Handy–Bessis bounds for the potential −1/r − 3r − 4r³ + 2r⁴ (two dimensions, ℓ = 0)

A particle in two dimensions has H = ½p² + V(r), with V = −1/r − 3r − 4r³ + 2r⁴ and ħ = m = 1. Its angular momentum is ℓ = 0. Bound the lowest level of this sector, E₀.

Bounds, including derived ones, are rounded outwards (lower ones down, upper ones up). Widths and widening factors come from the printed numbers.

The reduced radial function u obeys −0.5u″ + Uu = Eu, with U = −0.125r⁻² − r⁻¹ − 3r − 4r³ + 2r⁴, and vanishes at the origin like √r. The lowest state has no node, so μₜ = ∫rᵗ Gu dr, with G = √r, are the moments of a positive measure. For a test function Gh, (H − E)Gh = GR with
  R = −0.5h″ − 0.5r⁻¹h′ + (2r⁴ − 4r³ − 3r − r⁻¹ − E)h.
At E = E₀, ∫GRu dr = 0. Taking h = rᵗ gives
  2μₜ₊₄ − 4μₜ₊₃ − 3μₜ₊₁ − Eμₜ − μₜ₋₁ − 0.5t²μₜ₋₂ = 0
With μ₀ = 1, in terms of E, μ₁, μ₋₁, μ₂ and μ₃,
  μ₄ = 0.5E + 1.5μ₁ + 0.5μ₋₁ + 2μ₃
  μ₅ = 0.5 + E + 3μ₁ + 0.5Eμ₁ + 1.25μ₋₁ + 1.5μ₂ + 4μ₃
  μ₆ = 2 + 2E + 6.5μ₁ + Eμ₁ + 2.5μ₋₁ + 3μ₂ + 0.5Eμ₂ + 9.5μ₃
  μ₇ = 4 + 4.75E + 17.5μ₁ + 2Eμ₁ + 5.75μ₋₁ + 6.5μ₂ + Eμ₂ + 22μ₃ + 0.5Eμ₃

Their Hankel matrix must be positive, also when weighted by r⁻¹. For instance,
  μ₂μ₄ − μ₃² = 0.5Eμ₂ + 1.5μ₁μ₂ + 2μ₂μ₃ + 0.5μ₂μ₋₁ − μ₃² ≥ 0
  μ₃μ₅ − μ₄² = −0.25E² − 1.5Eμ₁ + 0.5μ₃ − Eμ₃ − 0.5Eμ₋₁ − 2.25μ₁² − 3μ₁μ₃ + 0.5Eμ₁μ₃ − 1.5μ₁μ₋₁ + 1.5μ₂μ₃ − 0.75μ₃μ₋₁ − 0.25μ₋₁² ≥ 0
Where that fails, some h has R > 0, which the integral above forbids at E₀. At E = −7.5,
  h = r⁴ − 6r³ + 12r² − 9.5r + 3.8
  h′ = 4r³ − 18r² + 24r − 9.5
  h″ = 12r² − 36r + 24
  R = 2r⁸ − 16r⁷ + 48r⁶ − 70r⁵ + 71.1r⁴ − 97.2r³ + 116.5r² − 67.65r + 14 + 0.95r⁻¹
R is positive for r > 0, with minimum 0.13 at r ≈ 1.61. As h > 0 too, the local energy E + R/h exceeds E, and E₀ > −7.5 (Barta).
At E = −5.6,
  h = r⁶ − 9r⁵ + 30r⁴ − 45.7r³ + 34r² − 15.4r + 3.3
  h′ = 6r⁵ − 45r⁴ + 120r³ − 137.1r² + 68r − 15.4
  h″ = 30r⁴ − 180r³ + 360r² − 274.2r + 68
  R = 2r¹⁰ − 22r⁹ + 96r⁸ − 214.4r⁷ + 283.4r⁶ − 308.2r⁵ + 364.3r⁴ − 288.62r³ + 42.3r² + 75.51r − 34.12 + 4.4r⁻¹
R is positive for r > 0, with minimum 0.14 at r ≈ 2.01. Here h changes sign at r ≈ 0.499 and 2.30. Kept only where h < 0, so that hR < 0, the test function is a trial state of energy below E, so E₀ < −5.6.
The table has the best bounds found as more moments are used, each with an exactly checked h. Diagonalization guides the search for E. The interval's width is relative to the first excitation energy in this sector, E₁ − E₀ ≈ 2.91.

moments up to | matrix size | E₀ | width | seconds
r⁴ | 3 | none | — | 0.02
r⁶ | 4 | ≥ −9.7 | — | 0.04
r⁸ | 5 | [−7.3, −3.1] | 1.4 | 0.05
r¹⁰ | 6 | [−7.2, −5.9] | 0.45 | 0.05
r¹² | 7 | [−6.74, −6.15] | 0.20 | 0.06
r¹⁴ | 8 | [−6.63, −6.44] | 0.065 | 0.08
r¹⁶ | 9 | [−6.566, −6.503] | 0.022 | 0.1
r²⁰ | 11 | [−6.5370, −6.5311] | 0.0020 | 0.1
r²⁴ | 13 | [−6.53391, −6.53347] | 1.5×10⁻⁴ | 0.2
r²⁸ | 15 | [−6.533652, −6.533622] | 1.0×10⁻⁵ | 0.3
r³² | 17 | [−6.5336328, −6.53363095] | 6.4×10⁻⁷ | 0.4
r⁴⁰ | 21 | [−6.53363144, −6.53363142] | 6.9×10⁻⁹ | 1

With moments up to r¹⁴: leaving out the matrix weighted by r⁻¹ widens the interval to [−6.65, −6.0], by a factor of 3.4. Any positive factor may multiply both the measure and the test function, which changes the recursion. With moments up to r¹⁴, and factors scaled to the diagonalized state's size:

factor | E₀ | width
exp(−0.3r) | [−6.62, −6.39] | 0.079
exp(−0.7r) | [−6.60, −6.35] | 0.086
exp(−2r) | [−6.72, −6.43] | 0.10
exp(−0.1r²) | [−6.60, −6.42] | 0.062
exp(−0.2r²) | [−6.570, −6.41] | 0.055
exp(−0.6r²) | [−6.60, −6.512] | 0.030

With the factor exp(−0.6r²),
  R = −0.5h″ + (1.2r − 0.5r⁻¹)h′ + (2r⁴ − 4r³ − 0.72r² − 3r + 1.2 − r⁻¹ − E)h
  2μₜ₊₄ − 4μₜ₊₃ − 0.72μₜ₊₂ − 3μₜ₊₁ + [1.2(t + 1) − E]μₜ − μₜ₋₁ − 0.5t²μₜ₋₂ = 0
At E = −7,
  h = r⁶ − 8r⁵ + 23r⁴ − 31r³ + 24.5r² − 10.8r + 2.9
  h′ = 6r⁵ − 40r⁴ + 92r³ − 93r² + 49r − 10.8
  h″ = 30r⁴ − 160r³ + 276r² − 186r + 49
  R = 2r¹⁰ − 20r⁹ + 77.28r⁸ − 151.24r⁷ + 195.84r⁶ − 280.88r⁵ + 413.36r⁴ − 366.124r³ + 137.012r² + 4.78r − 14.42 + 2.5r⁻¹
R is positive for r > 0, with minimum 0.037 at r ≈ 0.913. Also h > 0, so E₀ > −7.
At E = −5.7,
  h = r⁶ + 50r⁵ − 150r⁴ + 100r³ − 50r² − 20r
  h′ = 6r⁵ + 250r⁴ − 600r³ + 300r² − 100r − 20
  h″ = 30r⁴ + 1000r³ − 1800r² + 600r − 100
  R = 2r¹⁰ + 96r⁹ − 500.72r⁸ + 761r⁷ − 527.9r⁶ + 1182r⁵ − 2007r⁴ + 739.4r³ + 695r² − 562r + 120 + 10r⁻¹
R is positive for r > 0, with minimum 6.4 at r ≈ 1.06. Here h changes sign at r ≈ 2.24, so E₀ < −5.7.

moments up to | E₀ with this factor | width | seconds
r⁴ | none | — | 0.02
r⁶ | [−7.6, −2.6] | 1.7 | 0.05
r⁸ | [−7.6, −5.6] | 0.69 | 0.05
r¹⁰ | [−6.88, −5.9] | 0.34 | 0.06
r¹² | [−6.64, −6.33] | 0.11 | 0.07
r¹⁴ | [−6.60, −6.512] | 0.030 | 0.08
r¹⁶ | [−6.5383, −6.514] | 0.0084 | 0.1
r²⁰ | [−6.53413, −6.5328] | 4.6×10⁻⁴ | 0.2
r²⁴ | [−6.533679, −6.533602] | 2.6×10⁻⁵ | 0.2
r²⁸ | [−6.5336345, −6.5336306] | 1.3×10⁻⁶ | 0.3
r³² | [−6.53363158, −6.53363139] | 6.5×10⁻⁸ | 0.5

Together, these bounds put E₀ in [−6.53363144, −6.53363142]. E₀ is concave in the coefficient of r⁻¹ in V, with slope ⟨r⁻¹⟩. The same method gives E₀ ≥ −6.5743147 at −1.05 and E₀ ≥ −6.4935761 at −0.95. The chords to E₀ ≤ −6.53363142 at −1 put ⟨r⁻¹⟩ in [0.801, 0.814], and diagonalization gives 0.807.

Perturbation theory about the Coulomb potential −1/r, whose lowest state is √r exp(−2r), multiplies that state by 1 + h₁ + h₂ + …, with
  h₁ = (165r² + 40r³ + 30r⁴ − 32r⁵)/160
  h₂ = (19689075r² + 17501400r³ + 19986750r⁴ + 7469280r⁵ + 3628800r⁶ − 3594240r⁷ − 231840r⁸ − 250880r⁹ + 516096r¹⁰)/25804800
Its partial sums, of the terms as rounded, compare with the best bounds on E₀ as follows.

order | energy term | sum | (sum − nearer bound)/(E₁ − E₀)
0 and 1 | −65/16 ≈ −4.063 | −4.063 | 0.85
2 | −12501/8192 ≈ −1.526 | −5.589 | 0.32
3 | ≈ 67.315 | 61.726 | 23

Let E* be the lowest level for ℓ = 1. With test functions r^(3/2) exp(−0.6r²) h,
  R = −0.5h″ + (1.2r − 1.5r⁻¹)h′ + (2r⁴ − 4r³ − 0.72r² − 3r + 2.4 − r⁻¹ − E)h
  2μₜ₊₄ − 4μₜ₊₃ − 0.72μₜ₊₂ − 3μₜ₊₁ + [1.2(t + 2) − E]μₜ − μₜ₋₁ − 0.5t(t + 2)μₜ₋₂ = 0
  μ₄ = −1.2 + 0.5E + 1.5μ₁ + 0.5μ₋₁ + 0.36μ₂ + 2μ₃
  μ₅ = −1.9 + E + 1.2μ₁ + 0.5Eμ₁ + 1.75μ₋₁ + 2.22μ₂ + 4.36μ₃
  μ₆ = (−2790 + 2725E + 4300μ₁ + 1250Eμ₁ + 4600μ₋₁ + 2712μ₂ + 625Eμ₂ + 13675μ₃)/1250
At E = −6.36,
  h = r⁶ − 7r⁵ + 18r⁴ − 22r³ + 14.8r² − 4.8r + 1.19
  h′ = 6r⁵ − 35r⁴ + 72r³ − 66r² + 29.6r − 4.8
  h″ = 30r⁴ − 140r³ + 216r² − 132r + 29.6
  R = 2r¹⁰ − 18r⁹ + 63.28r⁸ − 113.96r⁷ + 141.6r⁶ − 211.28r⁵ + 304.004r⁴ − 213.124r³ − 15.2888r² + 98.822r − 43.9756 + 6.01r⁻¹
R is positive for r > 0, with minimum 0.016 at r ≈ 1.11. Also h > 0, so E* > −6.36.
At E = −5.3,
  h = r⁴ − 3r³ + 2.2r² − r − 0.1
  h′ = 4r³ − 9r² + 4.4r − 1
  h″ = 12r² − 18r + 4.4
  R = 2r⁸ − 10r⁷ + 15.68r⁶ − 11.64r⁵ + 23.716r⁴ − 40.38r³ + 16.292r² + 11.7r − 8.57 + 1.6r⁻¹
R is positive for r > 0, with minimum 0.23 at r ≈ 2.02. Here h changes sign at r ≈ 2.22, so E* < −5.3.
Moments up to r³² put E* in [−6.21354385, −6.21354378], and E* − E₀ in [0.32008757, 0.32008766].